Intermediate Hamiltonians for an algebraically screened charge in two dimensions

In the continuum in two dimensions, H = −½∇² + V(r) in atomic units, with V(r) = −1/(r(1 + 0.2r)³). Bound the lowest level E with m = 0, by splitting off a solvable Coulomb Hamiltonian H₀ and projecting the rest on N functions. Errors, in brackets, are relative to the binding energy.

Bounds are rounded outwards (lower ones down, upper ones up), and the Sturmians' κ and Z in the safe direction. Errors come from the printed numbers.

Write H = H₀ + W with W > 0. By Cauchy–Schwarz, W ≥ Σ|i⟩(B⁻¹)ᵢⱼ⟨j| for any N functions, where Bᵢⱼ = ⟨i|1/W|j⟩. Bazley takes H₀'s lowest eigenstates, so the levels are bounded below by those of an N×N matrix, but capped at the first level of H₀ that is left out. Ritz's upper bound uses ⟨i|W|j⟩ in place of B⁻¹. Integrals and eigenvalues are enclosed in interval arithmetic, and errors are measured from the middle of a validated node count's interval. The tables give that matrix's lowest eigenvalue, the cap, and the resulting bounds.

For m = 0, −1.4978122 < E < −1.4978121, and the next level is between −0.007795 and −0.007794. The base potential −1/r leaves W = (1 − 125/(5 + r)³)/r. H₀'s levels begin −2, −2/9 and −0.08, and its first two reduced radial functions are √r e^(−2r) and (1 − 4r/3)√r e^(−2r/3). In the first, ⟨1/W⟩ ≈ 2.0151355, whose inverse 0.496245 replaces ⟨W⟩ ≈ 0.503272. For N = 2, with normalized functions, B ≈ [[2.015136, −0.1214071], [−0.1214071, 4.429797]] and B⁻¹ ≈ [[0.497065, 0.0136230], [0.0136230, 0.226117]].
N | matrix's lowest | cap | lower | Ritz | lower, next level
1 | −1.50376 | −2/9 | −1.5038 (0.40%) | −1.4967 (0.074%) | −0.223 (2760%)
2 | −1.50306 | −0.08 | −1.5031 (0.35%) | −1.49703 (0.052%) | −0.0800 (926%)
3 | −1.50293 | −2/49 | −1.5030 (0.35%) | −1.49708 (0.049%) | −0.0409 (425%)
4 | −1.50288 | −2/81 | −1.5029 (0.34%) | −1.49709 (0.048%) | −0.0247 (217%)
6 | −1.50285 | −2/169 | −1.5029 (0.34%) | −1.49711 (0.047%) | −0.01184 (52%)

Bound Coulomb states are not complete, but the Sturmians Sₙ, which are √r e^(−κr) times Laguerre polynomials orthonormal in the weight 1/r, are. With a base −Z/r, they make H₀ + ½κ² diagonal, with entries κ(n + 0.5) − Z for n = 0, 1, …. Projecting W on Sₙ/r then proves E ≥ −½κ² if that diagonal plus B⁻¹ is positive, and no omitted entry is negative. Any Z ≥ 1 keeps W positive, and Z is taken about as large as the omitted entries allow. The Ritz column uses its own κ, at which −½κ² is its result. For N = 1, κ = 1.7323 and Z = 2.5 give the entries −1.63385 and 0.09845, and B⁻¹ ≈ 1.633863 lifts the first to 0.000013. For N = 2, κ = 1.730805 and Z = 4.3 give the entries −3.4345975, −1.7037925 and 0.0270125. Then B ≈ [[0.2908667458, 0.009467235593], [0.009467235593, 0.2758906902]], and the sum [[0.007247145, −0.1181075], [−0.1181075, 1.924884]] has determinant 5.3×10⁻⁷.
N | κ | Z | lower | Sturmian Ritz | time
1 | 1.7323 | 2.5 | −1.5005 (0.18%) | −1.467 (2.1%) | 0.1 s
2 | 1.730805 | 4.3 | −1.497843 (0.0021%) | −1.49683 (0.066%) | 0.3 s
From below, one Sturmian beats the best result with six bound states.